Spin conditions in density-matrix bounds: formylnitrene (CHON), (6e, 5o)

The model geometry, chosen for the triplet, is planar Cs, with these bond lengths in Å: C–N 1.36; C–O 1.22; C–H 1.12. Angles: O–C–N 122°, H–C–N 115°. H is the Coulomb Hamiltonian of 6 electrons in the 5 natural orbitals of a CASSCF/cc-pVDZ solution, averaged equally over ³A″ and ¹A′, with 8 inner orbitals (7 a′, 1 a″) kept full. This finite model is defined by its integrals in double precision, and its lower bounds say nothing about the continuum.

Orbitals (Cs labels; main atomic weights):
1 (a′): on N; N 2s 77%, N 2p 21%
2 (a′): on O; O 2p 81%, N 2p 12%
3 (a″): mixed π; N 2p 76%, O 2p 19%
4 (a′): N 2p
5 (a″): π*(C–N, C–O); C 2p 58%, O 2p 21%

The determinant Φ with occupations |22110⟩ and unpaired spins up lies at −167.6615 hartree. E is H's lowest triplet eigenvalue, in millihartree (mEh) from there, and −E will be called the correlation energy. How much does each way of imposing the spin tighten the lower bound, and can the bounds order the triplet and the singlet of this H?

Energy bounds are rounded outwards (lower ones down, upper ones up). The gaps and percentages that follow come from the printed numbers, and are rounded up where marked ≤.

⟨H⟩ is linear in the one- and two-electron density matrices (the moments), so its minimum under conditions that every state obeys is a lower bound, here certified in interval arithmetic. The minimizing moments are called the optimum. With annihilators a, occupations n = a†a and their total N, ⟨B†B⟩ ≥ 0 for any linear combination B of monomials aa (D), a†a† (Q) or a†a (G). For aaa (T1) or a†aa (T2), the three-electron terms cancel in ⟨B†B + BB†⟩ ≥ 0. T2′ is ⟨B†B + CC†⟩ ≥ 0, where C is of type a†aa and B adds single annihilators to it.

Full CI (24 ³A″ functions) gives a state Ψ with the leading weights |22110⟩ 0.948, |21120⟩ 0.034, |22011⟩ 0.0095, |21021⟩ 0.0064, |02211⟩ 0.0011, |02112⟩ 0.00029 and occupations 1.997, 1.959, 0.986, 1.040, 0.018. Ψ proves E ≤ −25.016 and is numerically exact, so a lower bound's gap to that is its own slack. The lowest singlet (¹A′, led by |22200⟩ 0.819, |21111⟩ 0.073) is at most −5.433 and the lowest quintet (⁵A′, led by |21111⟩ 0.997, |12111⟩ 0.0022) is at most 225.4.

With only ⟨X(N − 6)⟩ = 0, for X = 1 or a†a, every spin is admitted. ⟨X(S_z − 1)⟩ = 0 admits every S ≥ 1. ⟨S²⟩ = 2 on spin-averaged moments admits mixtures, such as 2/3 singlet and 1/3 quintet (2/3×0 + 1/3×6 = 2). Those trial states give 2/3×(−5.433) + 1/3×225.4 ≈ 71.5, which is above E, so this mixture does no harm. One can also fix ⟨S²⟩ together with any S_z of the triplet. In the top component, S_z = 1, which is Ψ's and has 4 ↑ and 2 ↓ electrons, ⟨S₋S₊⟩ = 2 − 1×2 = 0, so ⟨XS₊⟩ = 0 as well.

Lower bounds on E, with gaps over the correlation energy:
imposed | moments | DQG | DQG+T1 | DQG+T1+T2′ | seconds | ⟨S²⟩ at DQG
no spin | 106 | −30.65 (23%) | −27.37 (9.4%) | −25.264 (0.99%) | 0.08/0.2/0.4 | 1.71
S², averaged | 106 | −27.77 (11%) | −26.254 (4.9%) | −25.221 (0.82%) | 0.07/0.09/0.3 | 2.00
S_z = 1 alone | 249 | −25.136 (0.48%) | −25.017 (≤ 0.0040%) | −25.017 (≤ 0.0040%) | 0.2/0.2/1 | 2.00
S², S_z = 0 | 249 | −27.29 (9.1%) | −25.785 (3.1%) | −25.108 (0.37%) | 0.2/0.2/1.2 | 2.00
S², S_z = 1, S₊ | 249 | −25.130 (0.46%) | −25.017 (≤ 0.0040%) | −25.017 (≤ 0.0040%) | 0.2/0.4/1.1 | 2.00

The top component closes 96% of the averaged DQG gap.

Even in the top component, the DQG optimum violates T1, for example on orbitals 1 [on N], 2 [on O], 3 [mixed π], 4 [N 2p] and 5 [π*(C–N, C–O)]. Take B₁ = a₂↓a₁↓a₁↑, B₂ = a₅↑a₄↓a₃↓ and B₃ = a₅↑a₃↓a₂↓, with {B₁†, B₂} = 0 (braces are anticommutators).
rounded mean of | Ψ | DQG
{B₁†, B₁} = n₁↑n₁↓n₂↓ + (1−n₁↑)(1−n₁↓)(1−n₂↓) = 1 − n₁↑ − n₁↓ − n₂↓ + n₁↑n₁↓ + n₁↑n₂↓ + n₁↓n₂↓ | 0.9578 | 0.9584
{B₂†, B₂} = n₃↓n₄↓n₅↑ + (1−n₃↓)(1−n₄↓)(1−n₅↑) | 0.9483 | 0.9489
{B₃†, B₃} = n₂↓n₃↓n₅↑ + (1−n₂↓)(1−n₃↓)(1−n₅↑) | 0.0348 | 0.0344
{B₁†, B₃} = [n₂↓ + (1−n₂↓)]a†₁↑a†₁↓a₅↑a₃↓ = a†₁↑a†₁↓a₅↑a₃↓ | 0.0322 | 0.0352
{B₂†, B₃} = −[n₃↓n₅↑ − (1−n₃↓)(1−n₅↑)]a†₄↓a₂↓ = (1 − n₃↓ − n₅↑)a†₄↓a₂↓ | −0.1786 | −0.1800
For B = B₁ − 4B₂ − 20B₃, the last column gives ⟨B†B + BB†⟩ = 0.9584 + 16×0.9489 + 400×0.0344 − 40×0.0352 − 160×0.1800 = −0.3072, against 0.1866 in Ψ. Alone, this 3×3 block gives E ≥ −25.044, closing 75% of the gap.

There too, the DQG optimum violates T2, for example on orbitals 1 [on N], 2 [on O], 3 [mixed π], 4 [N 2p] and 5 [π*(C–N, C–O)]. Take B₁ = a†₃↓a₂↓a₁↓, B₂ = a†₁↑a₅↑a₄↓ and B₃ = a†₁↑a₅↑a₂↓, with {B₁†, B₂} = 0.
rounded mean of | Ψ | DQG
{B₁†, B₁} = n₁↓n₂↓(1−n₃↓) + (1−n₁↓)(1−n₂↓)n₃↓ = n₃↓ + n₁↓n₂↓ − n₁↓n₃↓ − n₂↓n₃↓ | 0.9578 | 0.9582
{B₂†, B₂} = (1−n₁↑)n₄↓n₅↑ + n₁↑(1−n₄↓)(1−n₅↑) | 0.9483 | 0.9491
{B₃†, B₃} = (1−n₁↑)n₂↓n₅↑ + n₁↑(1−n₂↓)(1−n₅↑) | 0.0350 | 0.0346
{B₁†, B₃} = [n₂↓ + (1−n₂↓)]a†₁↑a†₁↓a₅↑a₃↓ = a†₁↑a†₁↓a₅↑a₃↓ | 0.0322 | 0.0352
{B₂†, B₃} = [(1−n₁↑)n₅↑ − n₁↑(1−n₅↑)]a†₄↓a₂↓ = −(n₁↑ − n₅↑)a†₄↓a₂↓ | 0.1786 | 0.1801
For B = B₁ + 4B₂ − 20B₃, the last column gives ⟨B†B + BB†⟩ = 0.9582 + 16×0.9491 + 400×0.0346 − 40×0.0352 − 160×0.1801 = −0.2402, against 0.2666 in Ψ. Alone, this 3×3 block gives E ≥ −25.093, closing 32% of the gap.

With averaged moments, the DQG optimum violates T1, for example on orbitals 2 [on O] and 4 [N 2p]. Take B₁ = a₄↑a₂↓a₂↑ and B₂ = a₄↓a₄↑a₂↑.
rounded mean of | averaged Ψ | DQG
{B₁†, B₁} = n₂↑n₂↓n₄↑ + (1−n₂↑)(1−n₂↓)(1−n₄↑) = 1 − n₂↑ − n₂↓ − n₄↑ + n₂↑n₂↓ + n₂↑n₄↑ + n₂↓n₄↑ | 0.4800 | 0.4719
{B₂†, B₂} = n₂↑n₄↑n₄↓ + (1−n₂↑)(1−n₄↑)(1−n₄↓) | 0.0203 | 0.0079
{B₁†, B₂} = −[n₂↑n₄↑ − (1−n₂↑)(1−n₄↑)]a†₂↓a₄↓ = (1 − n₂↑ − n₄↑)a†₂↓a₄↓ | 0.0933 | 0.0742
In the last column the cross term's size exceeds the Cauchy–Schwarz limit √(0.4719×0.0079) = 0.0611. For B = B₁ − 5B₂, ⟨B†B + BB†⟩ = 0.4719 + 25×0.0079 − 10×0.0742 = −0.0726, against 0.0545 in the averaged Ψ.

The singlet is bounded with averaged moments and ⟨S²⟩ = 0. With the top component's bounds and the two trial energies, that encloses its height above the triplet.
conditions | singlet ≥ | at least | at most
DQG | −11.51 | −11.51 − (−25.016) = 13.506 | −5.433 − (−25.130) = 19.697
DQG+T1 | −8.65 | −8.65 − (−25.016) = 16.366 | −5.433 − (−25.017) = 19.584
DQG+T1+T2′ | −6.280 | −6.280 − (−25.016) = 18.736 | −5.433 − (−25.017) = 19.584
DQG proves that the triplet is the lower of the two in these orbitals, and the last rung pins the splitting to a width of 0.848, or 4.3% of the trial energies' difference.